N-representability conditions beyond T1 and T2: 5 electrons in 6 orbitals of MgAs at 3.10 Å

MgAs, with its nuclei 3.10 Å apart along z. We keep 5 electrons in 6 localized ROHF/def2-TZVP orbitals of the doublet, and freeze the other 40. Filled in the mean field: 1 = σ(Mg–As), 2 = px(As). Half filled: 3 = py(As). Empty: 4 = σ*(Mg–As), 5 = px(Mg), 6 = pz(Mg).

H = Σ h_pq E_pq + ½ Σ (pq|rs)(E_pq E_rs − δ_qr E_ps), where E_pq = a_p†a_q + b_p†b_q, and a and b annihilate up and down electrons. Our bounds are for this finite model, defined by these rounded integrals, with h_pq = h_qp, (pq|rs) = (qp|rs) = (rs|pq) and all others zero. All energies are in millihartree.
h11 = −1154, h22 = −1328, h33 = −1339, h44 = −1269, h55 = −847, h66 = −854, h14 = 160, h16 = −129, h25 = 56, h46 = 34
(11|11) = 276, (11|22) = 197, (11|33) = 197, (11|44) = 223, (11|55) = 245, (11|66) = 253, (22|22) = 362, (22|33) = 328, (22|44) = 314, (22|55) = 161, (22|66) = 163, (33|33) = 379, (33|44) = 319, (33|55) = 155, (33|66) = 162, (44|44) = 344, (44|55) = 176, (44|66) = 182, (55|55) = 253, (55|66) = 229, (66|66) = 263
(12|12) = 7, (13|13) = 6, (14|14) = 47, (15|15) = 45, (16|16) = 51, (23|23) = 20, (24|24) = 19, (25|25) = 11, (26|26) = 3, (34|34) = 19, (35|35) = 1, (36|36) = 3, (45|45) = 12, (46|46) = 6, (56|56) = 15
(11|14) = 20, (11|16) = 22, (11|25) = 10, (11|46) = 3, (22|14) = −63, (22|16) = 37, (22|25) = −36, (22|46) = 12, (33|14) = −66, (33|16) = 37, (33|25) = −31, (33|46) = 12, (44|14) = −64, (44|16) = 35, (44|25) = −25, (44|46) = 12, (55|14) = 35, (55|16) = 3, (55|25) = 15, (55|46) = −1, (66|14) = 29, (66|16) = −9, (66|25) = 11, (66|46) = −6
(12|15) = 10, (12|24) = −8, (12|26) = 3, (12|45) = 6, (12|56) = 3, (13|34) = −8, (13|36) = 2, (14|16) = −13, (14|25) = 17, (14|46) = −5, (15|24) = 2, (15|26) = 5, (15|45) = 21, (15|56) = −2, (16|46) = 14, (23|35) = −3, (24|45) = −3, (24|56) = −2, (25|46) = −1, (26|45) = 2, (26|56) = 3, (45|56) = −1

We want a narrow window on the energy E of the lowest doublet. What should we reach for if even the three-index conditions T1 and T2 aren't enough? The variational 2-RDM (two-electron reduced density matrix) lower bound, or bootstrap, is a semidefinite program. Its unknowns are the one- and two-body moments (expectation values), and it minimizes ⟨H⟩ under conditions that the true state meets. The moments that it finds, the minimizer, need not be those of any state. They can be taken real, and averaged over spin rotations and the changes of orbitals' signs that leave H unchanged. For an open shell, averaging over rotations makes the program smaller but the bound weaker. We start with the sum rules ⟨N⟩ = 5, ⟨E_pq N⟩ = 5⟨E_pq⟩ and ⟨S²⟩ = ¾, and with ⟨O†O⟩ ≥ 0 for every O that removes two electrons (the P condition), adds two (Q) or moves one (G). Once we have added the three-index conditions, we set a target for the gap. At each step we try several further conditions, and keep the cheapest that meets the target, or else the cheapest that gains at least three quarters as much as the best.

For orbital 1, say, n1 = E11, m1 = 2 − n1, q1 = n1 − 1, S1 is its spin, and z1, s1 and d1 project on zero, single and double occupation. A configuration lists the number of electrons in each orbital. The upper bound comes from a trial state, here the lowest doublet eigenvector, at −3913.720. Its main configurations, with their weights rounded down, are 211100 47.3%, 211001 24.9%, 111101 18.7%, 111200 5.0%, 111002 2.2%, 011102 0.49%. Numbers are computed in floating point unless they are called proved. Proved bounds are rounded outwards. Unproved energies and gains can be off by 1 in their last digit, as we round them so that they add up. Working uses the printed numbers, an expectation value given without working uses the unrounded moments, and a 0 may be a small number rounded.

P, Q and G give −3929.897, which leaves a gap of 16.177. We show a few of the moments, rounded, in units of 10⁻³. We mostly pick ones that differ a lot from the trial state's, or that a test below depends on.
moment | meaning | trial state | minimizer
z1 | σ(Mg–As) empty | 12 | 50
m1n4 | holes in σ(Mg–As) times electrons in σ*(Mg–As) | 314 | 433
S1·S2 | spin correlation of σ(Mg–As) and px(As) | −113 | −140
S2·S4 | spin correlation of px(As) and σ*(Mg–As) | −204 | −39
S3·S4 | spin correlation of py(As) and σ*(Mg–As) | −204 | −55
S4·S6 | spin correlation of σ*(Mg–As) and pz(Mg) | −106 | −121
E41² | a pair from σ(Mg–As) to σ*(Mg–As) | −33 | −181
Against the trial state, the minimizer changes the terms of H that move no electrons by −11.90. Among the others, it saves most on moving a pair from σ(Mg–As) to σ*(Mg–As) (−6.97), then two electrons from σ(Mg–As) and px(As) to σ*(Mg–As) and px(Mg) (−5.32), then a pair from σ(Mg–As) to pz(Mg) (−3.86).

Erdahl's T1 condition is ⟨O†O + OO†⟩ ≥ 0 for any sum O of products of three annihilators. The three-body terms cancel. T2 is like T1, but for products of a creator followed by two annihilators. The negative eigenvalues of the whole T1 matrix, over spin orbitals, add up to −723 in those units, with most weight on products of the orbitals 146 (21%), 145 (12%), 224 (6%) and 234 (5%). Those of T2 add up to −2467, led by 1†13 (5%), 1†12 (5%), 1†14 (5%) and 6†36 (3%).

To find the numbered tests, we scan thousands of simple inequalities at the minimizer, and pick a few that it breaks, favouring short ones with a large estimated gain.

(1) An odd number of electrons in σ(Mg–As), σ*(Mg–As) and pz(Mg) leaves a net spin. With Y = m1 − n4 − n6 + 1 and T = S1 + S4 + S6, Y + 2Tz is odd, so its square is at least 1, and averaging over rotations gives 3Y² + 4T² ≥ 3.
⟨Y²⟩ = ⟨1 + 3 m1 − n4 − n6 + 2 z1 + 2 d4 + 2 d6 − 2 m1n4 − 2 m1n6 + 2 n4n6⟩ = 1000 + 3(305) − 732 − 387 + 2(50) + 2(113) + 2(30) − 2(433) − 2(238) + 2(185) = 210
⟨T²⟩ = ⟨¾ s1 + ¾ s4 + ¾ s6 + 2 S1·S4 + 2 S1·S6 + 2 S4·S6⟩ = ¾(206) + ¾(506) + ¾(326) + 2(−88) + 2(37) + 2(−121) = 434.5
⟨3Y² + 4T² − 3⟩ = 3(210) + 4(434.5) − 3000 = −632, which is impossible. The trial state gives 109.

(2) The spin of σ(Mg–As) can't pair fully with px(As), py(As) and σ*(Mg–As) at once. They have spin j ≤ 3/2, and its product with a spin ½ is at least −(j + 1)/2. So S1·(S2 + S3 + S4) ≥ −(5/4) s1.
⟨(5/4) s1 + S1·S2 + S1·S3 + S1·S4⟩ = (5/4)(206) + (−140) + (−136) + (−88) = −106.5, which is impossible. The trial state gives 25.8.

T2′ extends T2 by letting each of its two squares add its own single annihilators, on any of the same orbitals, to O.
Adding all of T1, which costs 2695, leaves 11.022. Adding all of T2′ as well, which costs 30201, leaves 0.819.

Step 1. Together they give −3914.539, which leaves a gap of 0.819. We set a target of 0.03. The unit is now 10⁻⁴.
moment | meaning | trial state | minimizer
q2 | excess electrons in px(As) | −26 | 128
s2 | px(As) singly occupied | 9963 | 9812
S2·S5 | spin correlation of px(As) and px(Mg) | 0 | −45
S3·S5 | spin correlation of py(As) and px(Mg) | 3 | −53
E41E52 | electrons from σ(Mg–As) to σ*(Mg–As) and from px(As) to px(Mg) | −215 | −424
Against the trial state, the minimizer changes the terms of H that move no electrons by −1.35. Among the others, it saves most on moving two electrons from σ(Mg–As) and px(As) to σ*(Mg–As) and px(Mg) (−0.68), then an electron from px(As) to px(Mg) (−0.40), then a pair from σ(Mg–As) to σ*(Mg–As) (−0.27).

(3) The spin of px(Mg) can't pair fully with px(As) and py(As) at once. They have spin j ≤ 1. So S5·(S2 + S3) ≥ −s5.
⟨s5 + S2·S5 + S3·S5⟩ = 94 + (−45) + (−53) = −4, which is impossible. The trial state gives 41. Mixing in 4/45 ≈ 9% of the trial state would repair it, so alone it can close at most that much of the gap.

(4) While px(Mg) holds one electron, the other orbitals have spin 0 or 1, to make ½ in all. Then S5·S = ½(S² + S5² − (S − S5)²) is ¾ or −¼. So S5·S ≥ −¼ s5.
⟨S5·S⟩ = ⟨¾ s5 + S1·S5 + S2·S5 + S3·S5 + S4·S5 + S5·S6⟩ = ¾(94) + 10 + (−45) + (−53) + (−6) + (−5) = −28.5
⟨¼ s5 + S5·S⟩ = ¼(94) + (−28.5) = −5, which is impossible. The trial state gives 25.4. So alone it can close at most 5/30.4 ≈ 16% of the gap.

We can ask that a few orbitals have a positive reduced density matrix, with only the electron numbers and spins that the other orbitals can complete. Its higher moments are new unknowns, shared with any other condition on those orbitals. Three-positivity is ⟨O†O⟩ ≥ 0 for every O with terms of degree one and three, with the three-body moments as new unknowns.
A condition's cost is its number of Lagrange multipliers: one for an equation or inequality, and r(r + 1)/2 for each spin block with r rows, which makes 2034 for P, Q and G. Its least eigenvalue is that of its matrix at the current minimizer, in the moments' units, with a row for each distinct product of operators. Its gain is the rise in the bound when we add it and solve again. A density matrix has a row for each allowed state. Higher moments are chosen to make the least eigenvalue as large as possible, even where kept conditions share them.
To search for good orbitals for a type and size of condition, we find its least eigenvalue on up to 20 sets, and try those where it is lowest. Other candidates may just take the orbitals of a numbered test.
condition | cost | least eigenvalue | gain
(4) alone | 1 | – | 0.004
(3) alone | 1 | – | 0.001
density matrix of {2,3,5} | 104 | −0.59 | 0.023
density matrix of {1,2,3,5} | 846 | −0.33 | 0.065
density matrix of {1,2,4,5} | 846 | −0.47 | 0.225
density matrix of {2,3,4,5} | 846 | −0.30 | 0.083
density matrices of all triples | 2080 | −0.64 | 0.040
three-positivity on {1,2,4,5} | 5732 | −5.7 | 0.119
three-positivity on {1,2,3,4,5} | 21330 | −9.6 | 0.210
three-positivity on {1,2,4,5,6} | 21330 | −12 | 0.501
We keep three-positivity on {1,2,4,5,6}, and the gap falls to 0.318.

Step 2.
moment | meaning | trial state | minimizer
s2 | px(As) singly occupied | 9963 | 9910
S2·S4 | spin correlation of px(As) and σ*(Mg–As) | −2037 | −1914
S3·S5 | spin correlation of py(As) and px(Mg) | 3 | −22
E61² | a pair from σ(Mg–As) to pz(Mg) | −971 | −997
E41E52 | electrons from σ(Mg–As) to σ*(Mg–As) and from px(As) to px(Mg) | −215 | −281

The Brillouin conditions are ⟨[H, E_pq]⟩ = 0, which holds in any eigenstate.
condition | cost | least eigenvalue | gain
Brillouin conditions | 15 | – | 0.000
density matrix of {2,3,4} | 104 | 0 | 0.000
density matrix of {1,2,3,6} | 846 | −0.19 | 0.031
density matrix of {1,2,4,5} | 846 | 0 | 0.022
density matrix of {2,3,4,5} | 846 | −0.07 | 0.030
density matrix of {2,3,4,6} | 846 | −0.04 | 0.035
three-positivity on {1,2,4,5} | 5732 | 0.07 | 0.000
three-positivity on {1,2,3,4,5} | 21330 | −0.88 | 0.018
three-positivity on {1,2,3,4,6} | 21330 | −3.5 | 0.091
The last addition has cut the gain of three-positivity on {1,2,4,5} from 0.119 to 0.000. We keep three-positivity on {1,2,3,4,6}, and the gap falls to 0.227.

Step 3. The unit is now 10⁻⁵.
moment | meaning | trial state | minimizer
q2 | excess electrons in px(As) | −260 | 164
s2 | px(As) singly occupied | 99628 | 99113
S3·S5 | spin correlation of py(As) and px(Mg) | 34 | −239
E61² | a pair from σ(Mg–As) to pz(Mg) | −9713 | −10011
E41E52 | electrons from σ(Mg–As) to σ*(Mg–As) and from px(As) to px(Mg) | −2153 | −2801

condition | cost | least eigenvalue | gain
density matrix of {2,3,5} | 104 | −1.3 | 0.003
density matrix of {1,2,3,5} | 846 | −0.49 | 0.018
density matrix of {1,2,3,6} | 846 | −0.73 | 0.015
density matrix of {2,3,4,5} | 846 | −0.98 | 0.044
density matrix of {2,3,4,6} | 846 | −0.27 | 0.006
three-positivity on {1,2,4,5} | 5732 | 0.50 | 0.000
three-positivity on {1,2,3,4,5} | 21330 | −13 | 0.033
three-positivity on {1,3,4,5,6} | 21330 | 0.97 | 0.001
The last addition has raised the gain of the density matrix of {2,3,4,5} from 0.030 to 0.044. We keep the density matrix of {2,3,4,5}, and the gap falls to 0.183.

Step 4.
moment | meaning | trial state | minimizer
q2 | excess electrons in px(As) | −260 | 35
s2 | px(As) singly occupied | 99628 | 99232
S3·S5 | spin correlation of py(As) and px(Mg) | 34 | −92
E61² | a pair from σ(Mg–As) to pz(Mg) | −9713 | −9990
E41E52 | electrons from σ(Mg–As) to σ*(Mg–As) and from px(As) to px(Mg) | −2153 | −2597
Against the trial state, the minimizer changes the terms of H that move no electrons by −0.315. Among the others, it saves most on moving two electrons from σ(Mg–As) and px(As) to σ*(Mg–As) and px(Mg) (−0.158), then a pair from σ(Mg–As) to pz(Mg) (−0.141), then a pair from σ(Mg–As) to px(Mg) (−0.070).

condition | cost | least eigenvalue | gain
density matrix of {3,4,6} | 104 | 0.17 | 0.001
density matrix of {1,2,3,6} | 846 | −0.45 | 0.012
density matrix of {1,3,4,6} | 846 | −0.08 | 0.028
density matrix of {2,3,4,6} | 846 | −0.04 | 0.007
three-positivity on {1,2,4,5} | 5732 | 0.54 | 0.000
three-positivity on {1,2,3,4,5} | 21330 | 0.44 | 0.007
three-positivity on {1,3,4,5,6} | 21330 | 0.80 | 0.001
We keep the density matrix of {1,3,4,6}, and the gap falls to 0.155.

We stop here, at our limit of four steps.

These four additions cost 44352, and fall short of the target. Leaving out each addition in turn would lose 0.488, 0.118, 0.042 and 0.028. With our additions but without T2′, the gap would be 0.235. For the member of the multiplet with Sz = S, which S₊ annihilates, instead of the average over rotations, P, Q, G, T1 and T2′ alone would leave 0.251.

For the conditions that we kept, the Lagrange multipliers write H as a constant plus terms with nonnegative expectation values (a sum-of-squares certificate, too long to print). Rounding them and the trial state, checking in exact arithmetic and rounding the result outwards proves −3913.876 ≤ E ≤ −3913.719.
Evaluating the certificate in the trial state shows where the remaining gap is, rounded so as to add up: 0.069 in all of T2′, 0.036 in three-positivity on {1,2,4,5,6}, 0.024 in three-positivity on {1,2,3,4,6}, 0.018 in the density matrix of {2,3,4,5} and 0.008 in the density matrix of {1,3,4,6}. The other conditions have under 0.001 each.